Handy–Bessis bounds for the well x¹⁰ + 6x⁸ − x⁴ + 5x²

A particle on the whole line has H = ½p² + V, with V = x¹⁰ + 6x⁸ − x⁴ + 5x² and ħ = m = 1. Bound the lowest level, E₀.

Bounds, including derived ones, are rounded outwards (lower ones down, upper ones up). Widths come from the printed numbers.

The lowest state has no node, so μₜ = ∫xᵗψ dx are the moments of a positive measure. For a test function h, (H − E)h = R with
  R = −0.5h″ + (x¹⁰ + 6x⁸ − x⁴ + 5x² − E)h.
At E = E₀, ∫Rψ dx = 0. Taking h = xᵗ for even t gives
  μₜ₊₁₀ + 6μₜ₊₈ − μₜ₊₄ + 5μₜ₊₂ − Eμₜ − 0.5t(t − 1)μₜ₋₂ = 0
With μ₀ = 1, in terms of E, μ₂, μ₄, μ₆ and μ₈,
  μ₁₀ = E − 5μ₂ + μ₄ − 6μ₈
  μ₁₂ = 1 − 6E + 30μ₂ + Eμ₂ − 11μ₄ + μ₆ + 36μ₈
  μ₁₄ = −6 + 36E − 174μ₂ − 6Eμ₂ + 66μ₄ + Eμ₄ − 11μ₆ − 215μ₈
  μ₁₆ = 36 − 215E + 1039μ₂ + 36Eμ₂ − 380μ₄ − 6Eμ₄ + 66μ₆ + Eμ₆ + 1279μ₈
  μ₁₈ = −215 + 1279E − 6179μ₂ − 215Eμ₂ + 2264μ₄ + 36Eμ₄ − 367μ₆ − 6Eμ₆ − 7608μ₈ + Eμ₈

Their Hankel matrix must be positive. For instance,
  μ₆μ₁₀ − μ₈² = Eμ₆ − 5μ₂μ₆ + μ₄μ₆ − 6μ₆μ₈ − μ₈² ≥ 0
  μ₈μ₁₂ − μ₁₀² = −E² + 10Eμ₂ − 2Eμ₄ + μ₈ + 6Eμ₈ − 25μ₂² + 10μ₂μ₄ − 30μ₂μ₈ + Eμ₂μ₈ − μ₄² + μ₄μ₈ + μ₆μ₈ ≥ 0
Where that fails, some h has R > 0, which the integral above forbids at E₀. At E = 1.2,
  h = x⁴ − 2.5x² + 2
  h″ = 12x² − 5
  R = x¹⁴ + 3.5x¹² − 13x¹⁰ + 11x⁸ + 7.5x⁶ − 15.7x⁴ + 7x² + 0.1
R is positive, with minimum 0.10 at x = 0. As h > 0 too, the local energy E + R/h exceeds E, and E₀ > 1.2 (Barta).
At E = 1.9,
  h = x⁶ − 4x⁴ + 6.4x² − 3.6
  h″ = 30x⁴ − 48x² + 12.8
  R = x¹⁶ + 2x¹⁴ − 17.6x¹² + 33.8x¹⁰ − 12.6x⁸ − 28.3x⁶ + 28.2x⁴ − 6.16x² + 0.44
R is positive, with minimum 0.050 at x ≈ ±0.374. Here h changes sign at x ≈ ±1.08. Kept only where h < 0, so that hR < 0, the test function is a trial state of energy below E, so E₀ < 1.9.
The table has the best bounds found as more moments are used, each with an exactly checked h. Diagonalization guides the search for E. The interval's width is relative to the first excitation energy, E₁ − E₀ ≈ 3.87.

moments up to | largest parity block | E₀ | width | seconds
x¹⁰ | 3 | ≥ −0.1 | — | 0.02
x¹² | 4 | ≥ −0.1 | — | 0.03
x¹⁴ | 4 | ≥ 1.34 | — | 0.03
x¹⁶ | 5 | [1.34, 1.85] | 0.13 | 0.04
x²⁰ | 6 | [1.64, 1.720] | 0.021 | 0.04
x²⁴ | 7 | [1.7004, 1.7073] | 0.0018 | 0.05
x²⁸ | 8 | [1.70242, 1.70310] | 1.8×10⁻⁴ | 0.07
x³² | 9 | [1.70277, 1.70291] | 3.6×10⁻⁵ | 0.09
x⁴⁰ | 11 | [1.7028249, 1.7028280] | 8.0×10⁻⁷ | 0.1

Any positive factor may multiply both the measure and the test function, which changes the recursion. With moments up to x²⁰, and factors scaled to the diagonalized state's size:

factor | E₀ | width
exp(−0.8x²) | [1.686, 1.712] | 0.0067
exp(−2x²) | [1.6989, 1.729] | 0.0078
exp(−5x²) | [1.684, 1.738] | 0.014
exp(−x⁴) | [1.64, 1.723] | 0.021
exp(−3x⁴) | ≤ 1.748 | —
exp(−7x⁴) | ≤ 2.01 | —

With the factor exp(−0.8x²),
  R = −0.5h″ + 1.6xh′ + (x¹⁰ + 6x⁸ − x⁴ + 3.72x² + 0.8 − E)h
  μₜ₊₁₀ + 6μₜ₊₈ − μₜ₊₄ + 3.72μₜ₊₂ + [0.8(2t + 1) − E]μₜ − 0.5t(t − 1)μₜ₋₂ = 0
At E = 1.6,
  h = x⁴ − 4.5x² + 5.5
  h′ = 4x³ − 9x
  h″ = 12x² − 9
  R = x¹⁴ + 1.5x¹² − 21.5x¹⁰ + 32x⁸ + 8.22x⁶ − 16.64x⁴ + 3.66x² + 0.1
R is positive, with minimum 0.034 at x ≈ ±0.638. Also h > 0, so E₀ > 1.6.
At E = 1.8,
  h = x⁶ − 10x⁴ + 60x² − 63
  h′ = 6x⁵ − 40x³ + 120x
  h″ = 30x⁴ − 120x² + 120
  R = x¹⁶ − 4x¹⁴ + 296x¹⁰ − 364.28x⁸ − 88.6x⁶ + 217.2x⁴ − 42.36x² + 3
R is positive, with minimum 0.80 at x ≈ ±0.329. Here h changes sign at x ≈ ±1.14, so E₀ < 1.8.

moments up to | E₀ with this factor | width | seconds
x¹⁰ | ≥ 0.7 | — | 0.02
x¹² | [0.7, 1.93] | 0.32 | 0.03
x¹⁴ | [1.62, 1.93] | 0.080 | 0.04
x¹⁶ | [1.63, 1.77] | 0.036 | 0.04
x²⁰ | [1.686, 1.712] | 0.0067 | 0.05
x²⁴ | [1.7019, 1.7068] | 0.0013 | 0.05
x²⁸ | [1.7022, 1.70297] | 2.0×10⁻⁴ | 0.07
x³² | [1.702809, 1.70294] | 3.4×10⁻⁵ | 0.08
x⁴⁰ | [1.70282674, 1.7028298] | 7.9×10⁻⁷ | 0.1

Together, these bounds put E₀ in [1.70282674, 1.7028280].

Perturbation theory about the oscillator 8x², whose lowest state is exp(−2x²), multiplies that state by 1 + h₁ + h₂ + …, with
  h₁ = (39195x² − 29660x⁴ − 42560x⁶ − 36480x⁸ − 4096x¹⁰)/163840
Its partial sums, of the terms as rounded, compare with the best bounds on E₀ as follows.

order | energy term | sum | (sum − nearer bound)/(E₁ − E₀)
0 and 1 | 57697/32768 ≈ 1.7608 | 1.7608 | 0.015
2 | ≈ −0.3662 | 1.3946 | −0.080
3 | ≈ 6.5412 | 7.9358 | 1.6
4 | ≈ −341.5942 | −333.6584 | −87

Let E* be the lowest level for odd states. With test functions x exp(−0.8x²) h,
  R = −0.5h″ + (1.6x − x⁻¹)h′ + (x¹⁰ + 6x⁸ − x⁴ + 3.72x² + 2.4 − E)h
  μₜ₊₁₀ + 6μₜ₊₈ − μₜ₊₄ + 3.72μₜ₊₂ + [0.8(2t + 3) − E]μₜ − 0.5t(t + 1)μₜ₋₂ = 0
  μ₁₀ = −2.4 + E − 3.72μ₂ + μ₄ − 6μ₈
  μ₁₂ = 17.4 − 6E + 16.72μ₂ + Eμ₂ − 9.72μ₄ + μ₆ + 36μ₈
  μ₁₄ = −104.4 + 36E − 90.32μ₂ − 6Eμ₂ + 49.52μ₄ + Eμ₄ − 9.72μ₆ − 215μ₈
At E = 5.3,
  h = x⁴ − 4x² + 4.1
  h′ = 4x³ − 8x
  h″ = 12x² − 8
  R = x¹⁴ + 2x¹² − 19.9x¹⁰ + 23.6x⁸ + 7.72x⁶ − 15.48x⁴ + 4.052x² + 0.11
R is positive, with minimum 0.11 at x = 0. Also h > 0, so E* > 5.3.
At E = 5.8,
  h = x⁸ − 50x⁴ + 190x² − 171.4
  h′ = 8x⁷ − 200x³ + 380x
  h″ = 56x⁶ − 600x² + 380
  R = x¹⁸ + 6x¹⁶ − 50x¹⁴ − 111x¹² + 972.32x¹⁰ − 969x⁸ − 412x⁶ + 728.2x⁴ − 175.608x² + 12.76
R is positive, with minimum 0.98 at x ≈ ±0.381. Here h changes sign at x ≈ ±1.18, so E* < 5.8.
Moments up to x⁴⁰ put E* in [5.5746262, 5.574639], and E* − E₀ in [3.8717982, 3.8718123].